A particle in an octomino

· A · · ·
B C D E F
G H · · ·

A to H are unit squares. Bound the lowest eigenvalue λ of the continuum −∇² in the lettered region, with ψ = 0 on its walls. Where is the coarse lower bound's slack?

Bounds are rounded outwards (lower ones down, upper ones up). Gaps come from the printed bounds.

Enlarging the region lowers λ, so the enclosing 5×3 box gives λ ≥ π²(1/25 + 1/9) ≥ 1.491. Rounding it into a disc of the same area 8 also lowers it (Faber–Krahn), so λ ≥ 2.4048²π/8 ≥ 2.271. Along a wall-to-wall chord of length ℓ, the kinetic energy is at least π²/ℓ² per unit probability. Summed over the axis-parallel chords through a point, 1/ℓ² is 1/25 + 1/9 = 34/225 in C; 1/25 + 1/4 = 29/100 in B; 1/9 + 1/4 = 13/36 in H; 1/4 + 1/4 = 1/2 in G; 1/25 + 1 = 26/25 in D, E and F; 1/9 + 1 = 10/9 in A. So λ ≥ 34π²/225 ≥ 1.491.

The inscribed 2×2 rectangle BCGH gives λ ≤ π²/2 ≤ 4.935. A better trial state mixes the normalized ground states of three rectangles, each extended by zero: u₁ on BCGH (2×2, level 4.935), u₂ on BCDEF (5×1, level 10.27) and u₃ on ACH (1×3, level 10.97). Where they overlap, (∫uᵢuⱼ, ∫∇uᵢ·∇uⱼ) is (0.273, 0.784) for u₁u₂; (0.486, 1.74) for u₁u₃; (0.326, 0.488) for u₂u₃. These are rounded to the safe side, and ψ = 10u₁ + u₂ + u₃ has ∫ψ² ≥ 117.832 and ∫|∇ψ|² ≤ 566.196, so λ ≤ 4.806.

Hersch's method gives each shared edge its own number p, and adds p∫ψ² over that edge to the energy on one side and −p∫ψ² on the other, which changes nothing in total. Each square then separates into intervals with these Robin coefficients at their ends (∞ at walls), and λ is at least the lowest square's level. The table gives each interval's two coefficients and its ground state, with rounded constants and coordinates measured within the square, and adds up the exact levels, each rounded down.

square | x ends: ground state | y ends: ground state | level ≥
A | (∞, ∞): sin(πx) | (−2.4, ∞): sinh(2.36(1−y)) | 9.86 − 5.56 = 4.30
B | (∞, −0.6): sin(1.05x) | (0.2, ∞): sin(1.69(1−y)) | 1.10 + 2.85 = 3.95
C | (0.6, 2.4): sin(1.43(1−x) + 0.54) | (0.6, 2.4): sin(1.43(1−y) + 0.54) | 2.04 + 2.04 = 4.08
D | (−2.4, 2.4): exp(−2.4x) | (∞, ∞): sin(πy) | −5.76 + 9.86 = 4.10
E | (−2.4, 2.4): exp(−2.4x) | (∞, ∞): sin(πy) | −5.76 + 9.86 = 4.10
F | (−2.4, ∞): sinh(2.36(1−x)) | (∞, ∞): sin(πy) | −5.56 + 9.86 = 4.30
G | (∞, −0.2): sin(1.43x) | (∞, −0.2): sin(1.43y) | 2.05 + 2.05 = 4.10
H | (0.2, ∞): sin(1.69(1−x)) | (∞, −0.6): sin(1.05y) | 2.85 + 1.10 = 3.95

Hence λ ≥ 3.95, set by B and H. Subdividing tightens this. Each row below uses the optimal p on its grid for the lower bound, and Rayleigh–Ritz with piecewise biquadratic functions for the upper one. Graded parts grow as 1:3:5:… from both ends.

parts per side | numbers p | functions | lower | upper | gap/upper | time
1 | 8 | 17 | 4.05 | 4.42 | 8.4% | 7 ms
2 equal | 48 | 97 | 4.12 | 4.37 | 5.7% | 10 ms
4 equal | 224 | 449 | 4.23 | 4.35 | 2.8% | 20 ms
8 equal | 960 | 1921 | 4.285 | 4.338 | 1.2% | 80 ms
8 graded | 960 | 1921 | 4.308 | 4.333 | 0.58% | 90 ms
16 graded | 3968 | 7937 | 4.3247 | 4.3318 | 0.16% | 0.4 s

The certificate's 3.95 closes 81% of the gap between Faber–Krahn's 2.271 and the upper bound 4.3318.

With undivided squares, the best p makes all 8 levels equal, and their Lagrange multipliers act as probabilities. On the best trial state the 8 inequalities have a total slack of 4.3318 − 4.05 ≈ 0.28. The shares, uncertified, are:

square | multiplier | trial probability | slack
C | 41.9% | 38.5% | 78.4%
H | 18.5% | 20.6% | 6.4%
B | 18.4% | 20.5% | 6.3%
G | 15.6% | 17.1% | 0.2%
D | 2.9% | 1.7% | 4.4%
A | 2.7% | 1.6% | 4.3%
the other two together | <0.1% | <0.1% | <0.1%